Certifying the spin gap of a C₉H₉ radical with one triangle in the Hubbard model

The molecule is C₉H₉, with the SMILES [CH2]C(C(=C)C=C)=C1C=C1. Its nine carbons, numbered in that order, have one π orbital each, and the nine bonds are 1–2–3–4, 5–6, 7–8–9, 2–7, 3–5 and 7–9. The Hamiltonian is H = −t Σ hᵢⱼ + U Σ nᵢ↑nᵢ↓, where hᵢⱼ = Σσ (c†ᵢσ cⱼσ + h.c.) hops along a bond. Here t = 1 and U = 6, so energies are in units of t.

For nine π electrons in this finite lattice model, E(S) is the lowest energy with total spin S. Which spin lies lowest, and by how much?

Bounds are rounded outwards (lower ones down, upper ones up). Gaps and percentages come from the rounded numbers.

The Hückel levels are −2.337, −1.781, −1, −0.528, 0.440, 0.706, 1, 1.384 and 2.116, so nine free electrons leave an open shell, with one in the orbital at 0.440. Atom by atom, the frontier orbital is (0.63, −0.28, −0.21, 0.49, −0.12, 0.27, −0.29, 0.20, 0.20) at 0.440. The odd ring on atoms 7, 8 and 9 puts the graph outside Lieb's theorem. The table has the first four of the five possible spins.

S | multiplets | free electrons | E(S) ≤ (numerical eigenvector)
1/2 | 8,820 | −10.85 | −3.485
3/2 | 5,760 | −9.62 | −3.121
5/2 | 1,215 | −7.62 | −2.539
7/2 | 80 | −4.45 | −1.475

The trial states suggest Δ = E(3/2) − E(1/2) ≈ 0.364, but a positive lower bound on Δ needs a lower bound on E(3/2) above −3.485. We minimize ⟨H⟩ over moments for which ⟨A†B⟩ is a positive semidefinite matrix, and verify the dual solution in interval arithmetic. The sector enters as ⟨A†Z⟩ = 0 for Z = Σnᵢ − 9 and the total Sᶻ − S and S⁺, which annihilate a multiplet's top state. Moments are averaged over the symmetry (8↔9). Rung 0 draws A and B from 1, cᵢσ, nᵢ, nᵢ↑nᵢ↓, cᵢ↑cᵢ↓ and the spins Sᵢ, and each later rung adds a family, all together with adjoints, spin-rotated images and i ↔ j.

rung | added | moments | seconds | E(1/2) ≥ | E(3/2) ≥ | Δ ≥ | Δ ≤
0 | – | 398 and 398 | 0.3 | −10.486 | −9.439 | −5.954 | 7.365
1 | nᵢ↓cᵢ↑ on the 9 atoms | 570 and 570 | 0.5 | −4.496 | −3.975 | −0.490 | 1.375
2 | Sᶻᵢcⱼ↑ + S⁻ᵢcⱼ↓ on the 9 bonds | 1152 and 1152 | 2.7 | −3.754 | −3.408 | 0.077 | 0.633
3 | Sᶻᵢcₖ↑ + S⁻ᵢcₖ↓ on the 9 pairs i, k two bonds apart | 2184 and 2184 | 12 | −3.643 | −3.331 | 0.154 | 0.522
4 | Sᶻᵢ(nⱼ↓ − ½)cⱼ↑ + S⁻ᵢ(nⱼ↑ − ½)cⱼ↓ on the 9 bonds | 3288 and 3288 | 36 | −3.580 | −3.258 | 0.227 | 0.459
5 | three-site density matrices, ρ ⪰ 0 on the 10 connected triples | 4177 and 4177 | 88 | −3.518 | −3.204 | 0.281 | 0.397

Rung 2 is the first to prove Δ > 0, and the last bracket is 32% as wide as the expected gap. For the other spins, rung 1 without the condition on S⁺ gives E(S) ≥ −3.149 for all S ≥ 5/2. So the ground state is a doublet, and these bounds put every other spin at least 0.281 higher. The differences of each rung's two lower bounds, 0.521, 0.346, 0.312, 0.322 and 0.314 from rung 1 on, are only estimates. At rung 3, a rotation-invariant mixture with only ⟨S²⟩ ≥ 15/4 has 1032 moments and gives E(3/2) ≥ −3.614, a loss of 0.283. Keeping Sᶻ = 3/2 but dropping the condition on S⁺ gives −3.333, a loss of 0.002.

Some uncertified moments at rung 5, beside the symmetry-averaged trial states', are:

moment | S = 1/2, optimum | S = 1/2, trial | S = 3/2, optimum | S = 3/2, trial
⟨Sᶻ₁⟩ | 0.274 | 0.321 | 0.357 | 0.365
⟨Sᶻ₂⟩ | −0.102 | −0.132 | −0.023 | −0.137
⟨Sᶻ₃⟩ | 0.046 | 0.061 | 0.063 | 0.151
⟨Sᶻ₄⟩ | −0.046 | −0.072 | 0.385 | 0.440
⟨Sᶻ₅⟩ | −0.023 | −0.030 | 0.033 | −0.016
⟨Sᶻ₆⟩ | 0.033 | 0.038 | 0.259 | 0.337
⟨Sᶻ₇⟩ | 0.236 | 0.297 | 0.140 | 0.340
⟨Sᶻ₈⟩ | 0.041 | 0.008 | 0.143 | 0.010
⟨h₁₂⟩ | 0.796 | 0.794 | 0.652 | 0.739
⟨h₂₃⟩ | 0.540 | 0.501 | 0.703 | 0.623
⟨h₂₇⟩ | 0.817 | 0.811 | 0.758 | 0.756
⟨h₃₄⟩ | 0.969 | 0.983 | 0.533 | 0.368
⟨h₃₅⟩ | 0.559 | 0.533 | 0.779 | 0.831
⟨h₅₆⟩ | 1.035 | 1.040 | 0.737 | 0.689
⟨h₇₈⟩ | 0.390 | 0.318 | 0.509 | 0.318
⟨h₈₉⟩ | 0.989 | 1.107 | 0.704 | 1.107
electrons per orbital at −0.528 | 1.391 | 1.400 | 1.120 | 1.086
electrons per orbital at 0.440 | 0.820 | 0.830 | 0.934 | 0.967
electrons per orbital at 0.706 | 0.684 | 0.712 | 0.802 | 0.923
electrons per orbital at 1.000 | 0.489 | 0.426 | 0.642 | 0.426
electrons per orbital at 1.384 | 0.462 | 0.490 | 0.475 | 0.554

For other values of U the first rungs give these lower bounds on Δ.

U | E(1/2) ≤ | E(3/2) ≤ | difference | rung 1 | rung 2 | rung 3
1 | −8.759 | −7.834 | 0.925 | 0.804 | 0.879 | 0.890
2 | −7.058 | −6.341 | 0.717 | 0.339 | 0.570 | 0.600
4 | −4.773 | −4.282 | 0.491 | −0.292 | 0.207 | 0.267
8 | −2.712 | −2.426 | 0.286 | −0.507 | 0.033 | 0.114
16 | −1.409 | −1.260 | 0.149 | −0.353 | 0.008 | 0.070